Ising model on the ABC-stacked triangular lattice, with J₁, J₂, J₃, J₄ and h

The infinite ABC-stacked triangular lattice consists of the integer points (x, y, z) with x − y ≡ z mod 3, with metric R² = x² + xy + y² + 4z². Each site has a spin σ = ±1, and H = Σ J σᵢσⱼ − Σ h σᵢ, counting each pair once, with couplings labelled by symmetry class.

class | R² | example | pairs per site
1 | 3 | (0,0,0) to (1,1,0) | 3
2 | 5 | (0,0,0) to (1,0,1) | 3
3 | 8 | (0,0,0) to (0,2,1) | 3
4 | 9 | (0,0,0) to (3,0,0) | 3

Bound the ground-state energy per site, E₀, for (J₁, J₂, J₃, J₄, h) = (−10, −3, 3, 5, 1), (6, 4, 6, −5, 48), (10, −6, 3, −1, 49), (2, 1, 1, 1, 27), (6, 2, 2, −1, 1) and (3, −2, −1, 2, 8).

With spatial averages M = ⟨σ⟩ and C = ⟨σᵢσⱼ⟩, the energy per site is E = 3J₁C₁ + 3J₂C₂ + 3J₃C₃ + 3J₄C₄ − hM. An inequality that holds in every state of a small cluster can be averaged over all the cluster's symmetry images. That makes it a linear constraint on these moments in any configuration, periodic or not. Below, a, b, c, … are the values on a cluster's sites, in order, and brackets give the classes of their pairs. Each step adds a constraint that the last optimum violates, and minimizes E again. The steps were picked from a wider search, with the final certificate known.

For (−10, −3, 3, 5, 1), E = −M − 30C₁ − 9C₂ + 9C₃ + 15C₄. Term by term, E ≥ −64 at the moments (M, C₁, C₂, C₃, C₄) = (1, 1, 1, −1, −1).
On the pair a (0,0,0), b (3,0,0) [in class 4], L₁ = ⟨(1−a)(1−b)⟩ = 1 − 2M + C₄ ≥ 0. It was −2 at the last optimum; now linear programming gives E ≥ −63 at (0, 1, 1, −1, −1).
On the triangle a (0,0,0), b (3,0,0), c (1,1,0) [ac, bc in class 1; ab in 4], ⟨(a+b−c)²⟩ = 3 − 4C₁ + 2C₄ ≥ 1, as the sum is odd, so L₂ = 1 − 2C₁ + C₄ ≥ 0. It was −2; now E ≥ −34 at (1, 1, 1, −1, 1).
On (0,0,0), (0,2,1) [in class 3], L₃ = ⟨(1−a)(1−b)⟩ = 1 − 2M + C₃ ≥ 0. It was −2; now E ≥ −33 at (0, 1, 1, −1, 1).
On (0,0,0), (1,1,0), (0,2,1) [ab in 1; bc in 2; ac in 3], (a−b+c)² ≥ 1 gives L₄ = 1 − C₁ − C₂ + C₃ ≥ 0. It was −2; now E ≥ −24 at (0, 0, 1, 0, −1).
On (0,0,0), (3,0,0), (0,3,0) [all pairs in class 4], (a+b+c)² ≥ 1 gives L₅ = 1 + 3C₄ ≥ 0. It was −2; now E ≥ −64/3 at (1/3, 1/3, 1, 1/3, −1/3).
On the centred triangle a (0,0,0), b (3,0,0), c (1,1,0), d (0,3,0) [ac, bc, cd in 1; ab, ad, bd in 4], ⟨(a+b−c+d−1)²⟩ = 5 − 4M − 6C₁ + 6C₄ ≥ 1, so L₆ = 2 − 2M − 3C₁ + 3C₄ ≥ 0. It was −2/3; now E ≥ −21 at (0, 1/3, 1, 1/3, −1/3).
The certificate is E + 21 = (39/4)L₂ + 9L₄ + (5/4)L₅ + (1/2)L₆, in which no term is negative. From above, a search of periodic cells suggests σ = −1 only where x + 2y − z ≡ 0, 1 mod 4 (4-site cell). Per cell 4 of 12, 2 of 12, 6 of 12 and 8 of 12 pairs are antiparallel, and the moments are (0, 1/3, 2/3, 0, −1/3), so E₀ = −21.
Relative to the ordering energy (a uniformly random configuration’s energy minus this one’s), 21, the gap went 205%, 200%, 62%, 57%, 14%, 1.6%, 0, and dropping one constraint reopens it to 62% (L₂), 57% (L₄), 12% (L₅) or 1.6% (L₆). The simpler choice of σ = −1 only where x + 2y − z ≡ 0 mod 9 (3-site cell) has moments (1/3, 1/9, 5/9, −1/3, −1/3), so the certificate's nonzero term is L₂ = 4/9, and it lies (39/4)·(4/9) = 13/3 above the lower bound.

For (6, 4, 6, −5, 48), E = −48M + 18C₁ + 12C₂ + 18C₃ − 15C₄. With L₁ to L₆, E ≥ −75 at (1, −1, −1, 1, 1).
On (0,0,0), (1,0,1) [in class 2], L₇ = ⟨(1−a)(1−b)⟩ = 1 − 2M + C₂ ≥ 0. It was −2; now E ≥ −63 at (0, −1, −1, −1, 1).
On (2,−1,0), (0,0,0), (1,1,0) [all pairs in class 1], (a+b+c)² ≥ 1 gives L₈ = 1 + 3C₁ ≥ 0. It was −2; now E ≥ −51 at (0, −1/3, −1, −1, 1).
On (0,0,0), (1,1,0), (1,0,1) [ab in 1; ac, bc in 2], (a+b+c)² ≥ 1 gives L₉ = 1 + C₁ + 2C₂ ≥ 0. It was −4/3; now E ≥ −47 at (1/3, −1/3, −1/3, −1/3, 1).
On the rectangle a (0,0,0), b (1,1,0), c (−1,1,1), d (0,2,1) [ab, cd in 1; ac, bd in 2; ad, bc in 3], ⟨(a+b+c+d−1)²⟩ = 5 − 8M + 4C₁ + 4C₂ + 4C₃ ≥ 1, so L₁₀ = 1 − 2M + C₁ + C₂ + C₃ ≥ 0. It was −2/3; now E ≥ −43 at (2/3, −1/3, 1/3, 1/3, 1).
On (0,0,0), (1,1,0) [in class 1], L₁₁ = ⟨(1−a)(1−b)⟩ = 1 − 2M + C₁ ≥ 0. It was −2/3; now E ≥ −39 at (1/2, 0, 0, 0, 1).
On a (0,0,0), b (1,1,0), c (−1,2,0), d (1,0,1), e (0,2,1) [ab, ac, bc, de in 1; ad, bd, be, ce in 2; ae, cd in 3], ⟨(a+b+c+d+e−2)²⟩ = 9 − 20M + 8C₁ + 8C₂ + 4C₃ ≥ 1, so L₁₂ = 2 − 5M + 2C₁ + 2C₂ + C₃ ≥ 0. It was −1/2, but (1/3, −1/3, 1/3, −1/3, 1) still reaches −39.
On (0,0,0), (3,0,0), (1,0,1) [ac in 2; bc in 3; ab in 4], (b+c−a)² ≥ 1 gives L₁₃ = 1 − C₂ + C₃ − C₄ ≥ 0. It was −2/3; now E ≥ −35 at (1/3, 1/3, −1/3, −1/3, 1).
The certificate is E + 35 = 2L₃ + 2L₁₀ + 8L₁₂ + 6L₁₃ + 9(1 − C₄). Take σ = −1 only where 2x + z ≡ 0, 2 mod 6 (6-site cell). Per cell 6 of 18, 12 of 18, 12 of 18 and 0 of 18 pairs are antiparallel, which matches the optimum, so E₀ = −35.
Relative to the ordering energy, 35, the gap went 114%, 80%, 46%, 34%, 23%, 11%, 11%, 0, and dropping one constraint reopens it to 1.6% (L₁₀), 11% (L₁₂) or 11% (L₁₃). Dropping just L₃ costs nothing. For general couplings the multipliers are (3J₂ + 3J₃ + h − 12J₁)/3 on L₃, (12J₂ + 12J₃ − 3J₁ − 2h)/3 on L₁₀, (6J₁ − 6J₂ − 6J₃ + h)/3 on L₁₂, 3J₁ − 3J₂ on L₁₃ and 3J₂ − 3J₁ − 3J₄ on (1 − C₄). Varying h alone, the proof holds for 42 ≤ h ≤ 51.

For (10, −6, 3, −1, 49), E = −49M + 30C₁ − 18C₂ + 9C₃ − 3C₄. With L₁ to L₁₃, E ≥ −139/3 at (1/3, −1/3, 1, −1/3, −1/3).
On the sites of L₉, (a+b−c)² ≥ 1 gives L₁₄ = 1 + C₁ − 2C₂ ≥ 0. It was −4/3; now E ≥ −109/3 at (1/3, −1/3, 1/3, −1/3, 1/3).
On the tetrahedron a (2,−1,0), b (0,0,0), c (1,1,0), d (1,0,1) [ab, ac, bc in 1; ad, bd, cd in 2], ⟨(a+b+c−d−1)²⟩ = 5 − 4M + 6C₁ − 6C₂ ≥ 1, so L₁₅ = 2 − 2M + 3C₁ − 3C₂ ≥ 0. It was −2/3; now E ≥ −359/11 at (5/11, −1/11, 3/11, −1/11, 7/11).
On the octahedron a (0,0,0), b (1,1,0), c (−1,2,0), d (1,0,1), e (−1,1,1), f (0,2,1) [ab, ac, bc, de, df, ef in 1; ad, ae, bd, bf, ce, cf in 2; af, be, cd in 3], ⟨(a+b+c+d+e+f−3)²⟩ = 15 − 36M + 12C₁ + 12C₂ + 6C₃ ≥ 1, so L₁₆ = 7 − 18M + 6C₁ + 6C₂ + 3C₃ ≥ 0. It was −4/11; now E ≥ −65/2 at (1/2, 0, 1/3, 0, 2/3).
The certificate is E + 65/2 = (39/8)L₃ + (21/2)L₁₁ + 3L₁₃ + (23/4)L₁₅ + (3/8)L₁₆. Take σ = −1 only where y + 4z ≡ 0, 3 mod 8 (8-site cell). Per cell 12 of 24, 8 of 24, 12 of 24 and 4 of 24 pairs are antiparallel, which matches the optimum, so E₀ = −65/2.
Relative to the ordering energy, 65/2, the gap went 43%, 12%, 0.42%, 0, and dropping one constraint reopens it to 6.7% (L₃), 5.4% (L₁₁), 3.1% (L₁₃), 12% (L₁₅) or 0.42% (L₁₆). As C₂ = 1/3 − (1/2)L₃ − L₁₁ + (1/6)L₁₆, any configuration within ε of E₀ has 1/3 − (4/39)ε ≤ C₂ ≤ 1/3 + (4/9)ε.

For (2, 1, 1, 1, 27), E = −27M + 6C₁ + 3C₂ + 3C₃ + 3C₄. With L₁ to L₁₆, E ≥ −13 at (2/3, 1/3, 1/3, 1/3, 1/3).
The certificate is E + 13 = 3L₁ + (9/4)L₃ + (3/2)L₇ + (9/2)L₁₁ + (1/4)L₁₆. Take σ = −1 only where 7x + 2y − z ≡ 0 mod 18 (6-site cell). Per cell 6 of 18, 6 of 18, 6 of 18 and 6 of 18 pairs are antiparallel, which matches the optimum, so E₀ = −13.
Relative to the ordering energy, 13, dropping one constraint reopens the gap to 5.1% (L₁), 7.7% (L₃), 7.7% (L₇), 5.8% (L₁₁) or 1.5% (L₁₆). For general couplings the multipliers are 3J₄ on L₁, (6J₃ + h − 6J₁ − 6J₂ − 6J₄)/4 on L₃, (h − 6J₁ − 6J₃ − 6J₄)/2 on L₇, (h − 6J₂ − 6J₃ − 6J₄)/2 on L₁₁ and (6J₁ + 6J₂ + 6J₃ + 6J₄ − h)/12 on L₁₆. Varying h alone, the proof holds for 24 ≤ h ≤ 30. Below 24 the structure is beaten by σ = −1 only at (0,0,0), with periods (1,0,1), (3,−2,−1), (1,2,−1) (4-site cell), with moments (1/2, 0, 1/3, 0, 0). Above 30 it is beaten by σ = +1 everywhere, with moments (1, 1, 1, 1, 1).

For (6, 2, 2, −1, 1), E = −M + 18C₁ + 6C₂ + 6C₃ − 3C₄. With L₁ to L₁₆, E ≥ −44/3 at (−1/3, −1/3, −1/3, −1, 1/3).
On the sites of L₄, (a+b+c)² ≥ 1 gives L₁₇ = 1 + C₁ + C₂ + C₃ ≥ 0. It was −2/3; now E ≥ −13 at (0, −1/3, −1/3, −1/3, 1).
On the sites of L₁₂, ⟨(a+b+c+d+e)²⟩ = 5 + 8C₁ + 8C₂ + 4C₃ ≥ 1, so L₁₈ = 1 + 2C₁ + 2C₂ + C₃ ≥ 0. It was −2/3; now E ≥ −158/15 at (1/5, −1/3, −1/9, −1/9, 1).
On the sites of L₁₆, ⟨(a+b+c+d+e+f−1)²⟩ = 7 − 12M + 12C₁ + 12C₂ + 6C₃ ≥ 1, so L₁₉ = 1 − 2M + 2C₁ + 2C₂ + C₃ ≥ 0. It was −2/5; now E ≥ −31/3 at (0, −1/3, −1/9, −1/9, 1).
The certificate is E + 31/3 = (10/3)L₈ + 2L₁₃ + (7/2)L₁₈ + (1/2)L₁₉ + (1 − C₄). Take σ = −1 only where 2x + z ≡ 0, 1, 2 mod 6 (6-site cell). Per cell 12 of 18, 10 of 18, 10 of 18 and 0 of 18 pairs are antiparallel, which matches the optimum, so E₀ = −31/3.
Relative to the ordering energy, 31/3, the gap went 42%, 26%, 1.9%, 0, and dropping one constraint reopens it to 40% (L₈), 26% (L₁₃), 23% (L₁₈) or 1.9% (L₁₉). As M = (1/2)L₁₈ − (1/2)L₁₉, any configuration within ε of E₀ has −ε ≤ M ≤ (1/7)ε.

For (3, −2, −1, 2, 8), E = −8M + 9C₁ − 6C₂ − 3C₃ + 6C₄. With L₁ to L₁₉, E ≥ −34/3 at (1/3, −1/3, 1/9, 1, −1/3).
On the sites of L₁₃, (a+b−c)² ≥ 1 gives L₂₀ = 1 − C₂ − C₃ + C₄ ≥ 0. It was −4/9; now E ≥ −10 at (1/3, −1/3, 1/9, 5/9, −1/3).
On the sites of L₆, ⟨(a+b+c+d−1)²⟩ = 5 − 8M + 6C₁ + 6C₄ ≥ 1, so L₂₁ = 2 − 4M + 3C₁ + 3C₄ ≥ 0. It was −4/3; now E ≥ −26/3 at (1/3, −1/3, 1/9, 1, 1/9).
On the sites of L₄, (a+b−c)² ≥ 1 gives L₂₂ = 1 + C₁ − C₂ − C₃ ≥ 0. It was −4/9; now E ≥ −8 at (1/2, 0, 1/3, 2/3, 0).
On a (0,1,−1), b (0,0,0), c (1,1,0), d (−1,2,0), e (0,3,0), f (1,0,1), g (−1,1,1), k (0,2,1), add these lines, whose means follow the arrows:
  3a + 2k − (f + g) − 2(b + c + d) − 3e → −6M
  3(bc + bd + cd + ce + de) + 2fg + fk + gk → 19C₁
  −(bf + bg + cf + dg) − 2(ab + ac + ad) − 3(ck + dk + ek) → −19C₂
  −(cg + df) − 3(ae + bk) → −8C₃
  3be → 3C₄
  2ak − (af + ag) → 0, in a further class 7′, with R² = 17
Over 2⁸ states the least sum is −11, so L₂₃ = 11 − 6M + 19C₁ − 19C₂ − 8C₃ + 3C₄ ≥ 0. It was −11/3; now E ≥ −7 at (1/2, 0, 0, 1, 0).
The certificate is E + 7 = (15/22)L₁ + (3/4)L₂₀ + (5/4)L₂₁ + (3/44)L₂₂ + (3/11)L₂₃. Take σ = −1 only at (0,0,0), with periods (2,0,−1), (2,−2,1), (0,2,1) (4-site cell). Per cell 6 of 12, 6 of 12, 0 of 12 and 6 of 12 pairs are antiparallel, which matches the optimum, so E₀ = −7.
Relative to the ordering energy, 7, the gap went 62%, 43%, 24%, 14%, 0, and dropping one constraint reopens it to 2.3% (L₁), 4.8% (L₂₀), 24% (L₂₁) or 14% (L₂₃). Dropping just L₂₂ costs nothing. The simpler choice of σ = −1 only where y ≡ 0 mod 2 (2-site cell) has moments (0, −1/3, −1/3, 1, −1/3), so the certificate's nonzero terms are L₁ = 2/3 and L₂₃ = 2, and it lies (15/22)·(2/3) + (3/11)·2 = 1 above the lower bound.

The searches whose results were kept took 1 s.